One qubit and two modes with transverse and longitudinal coupling

With Pauli matrices X, Y, Z and untruncated oscillators a and b, in units of a's quantum,
H = 0.5Z + a†a + b†b + 0.6X(a + a†) + 0.4Z(b + b†).
Bound the ground energy E from below, by sums of squares and by constraints on the ground state's moments.

Bounds are rounded outwards (lower ones down, upper ones up). Gaps and percentages come from the printed numbers, unless stated otherwise.

H is real and commutes with Z(−1)^(a†a). A Ritz state with up to 8 quanta gives E ≤ −0.82320286, which is S ≈ 0.323 below the uncoupled level at −0.500. Dropping the squares A†A with A = 0.6X + a and A†A with A = 0.4Z + b leaves −0.52 + 0.5Z, so E ≥ −1.0200, a gap of 0.61 S.

Any other squares A†A may be dropped too, if what remains acts on the qubit alone. Letting A combine a, a†, b, b† and qubit operators of the same symmetry gives −0.8764, closing 73% of that gap. Further terms in A, the best pair first, with the runners-up in brackets:
iYb and iYb†: −0.8418, 91% closed (in their place, the pair with iYa would reach about −0.8418 and that with Xb −0.8507).
Za and Za†: −0.8276, 98% closed (in their place, the pair with Xb would reach about −0.8369 and that with Xa −0.8400).
Xb and Xb†: −0.8248, 99% closed (in their place, the pair with Xa would reach about −0.8276 and that with Zb −0.8276).

Pruned and rounded, such a certificate is H = R + Σ Qᵢⱼvᵢ†vⱼ, with Q positive semidefinite and given by its lower triangle:
v = (X, iY, a, a†, Za, Za†, iYb, iYb†),
Q = [0.618; −0.269, 0.162; 0.53, −0.309, 0.659; 0.103, −0.039, 0.061, 0.023; 0.179, −0.073, 0.019, 0.061, 0.299; −0.091, 0.04, −0.061, −0.019, −0.061, 0.019; −0.33, −0.038, −0.012, −0.068, −0.012, 0.032, 0.989; −0.07, 0.038, −0.068, −0.012, −0.032, 0.012, 0, 0.011].
Expanding reproduces H's terms with oscillators, for example:
Xa: 0.53 + 0.103 − 0.073 + 0.04 = 0.6
Zb: 0.33 + 0.07 = 0.4
a†a: 0.659 + 0.023 + 0.299 + 0.019 = 1
b†b: 0.989 + 0.011 = 1
b: −0.038 + 0.038 = 0
iYa: −0.179 − 0.091 + 0.309 − 0.039 = 0
a²: 0.061 − 0.061 = 0
Za²: −0.061 + 0.061 = 0
Za†a: 2·0.019 − 2·0.019 = 0
Xab: −0.032 + 0.032 = 0
What remains is R = −0.833, so E ≥ −0.833. This short version closes 95% of the first gap.

Allowing every A that is linear in the oscillators is the same as minimizing ⟨H⟩ over moments of degree 2 with all ⟨A†A⟩ ≥ 0, and gives −0.8248. An eigenstate also has ⟨[H, O]⟩ = 0, which that optimum violates. For example, with shares from unrounded bounds:
[H, Xa] = −0.6 − Xa + iYa + 0.8i(Yab + Yb†a) has the mean 0.0089. Imposed alone, it closes 2.6% of what is left.
[H, iYa] = −0.6Z + Xa − iYa − 1.2(Za² + Za†a) + 0.8(Xab + Xb†a) has the mean 0.0075. Imposed alone, it closes under 1% of what is left.
[H, Zb] = −0.4 − Zb − 1.2i(Yab + Ya†b) has the mean 0.0042. Imposed alone, it closes under 1% of what is left.
A ground state has ⟨O†[H, O]⟩ ≥ 0 as well, since O cannot lower its energy. The cases that limit the fourth moments are
O = a²: ⟨1.2Xa†²a + 2a†²a²⟩ ≤ 0.
O = ab: ⟨0.4Za†b†a + 0.6Xa†b†b + 2a†b†ab⟩ ≤ 0.
O = b²: ⟨0.8Zb†²b + 2b†²b²⟩ ≤ 0.

In the table O runs over the products whose commutator fits the degree, and ⟨Oᵢ†[H, Oⱼ]⟩ is a positive matrix.
constraints | moments | lower bound | gap/S | time
degree 2: squares | 17 | −0.8248 | 0.0049 | 9 ms
and [H, O] | 17 | −0.8244 | 0.0037 | 10 ms
and O†[H, O] | 17 | −0.8244 | 0.0037 | 10 ms
degree 4: squares alone | 75 | −0.8248 | 0.0049 | 30 ms
and O†[H, O] for O = a², ab, b² | 75 | −0.823223 | 6.2e-5 | 40 ms
and [H, O] | 75 | −0.823215 | 3.8e-5 | 50 ms
and O†[H, O] | 75 | −0.82320287* | 3.1e-8 | 50 ms
*Proved, but the solver was too inaccurate to tell whether these constraints give more.
Squares of degree 4 alone gain nothing, as their quartic terms cannot cancel. The solver's residuals are bounded with the ground state's ‖aᵏψ‖ ≤ 0.6ᵏ and ‖bᵏψ‖ ≤ 0.4ᵏ, which follow from taking those powers for O. Maximizing ⟨H⟩ under the last row's constraints gives E ≤ −0.8232026 with no trial state.

With ⟨H⟩ held below the Ritz bound, the sixth row encloses these moments of the equal mixture of ground states:
moment | first row's optimum (uncertified) | proved
⟨Z⟩ | −0.848 | [−0.8525, −0.8523]
⟨Xa⟩ | −0.309 | [−0.3021, −0.3019]
⟨Zb⟩ | −0.324 | [−0.3239, −0.3238]
⟨a²⟩ | 0.186 | [0.1811, 0.1813]
⟨a†a⟩ | 0.109 | [0.1036, 0.1038]
⟨b†b⟩ | 0.121 | [0.1207, 0.1208]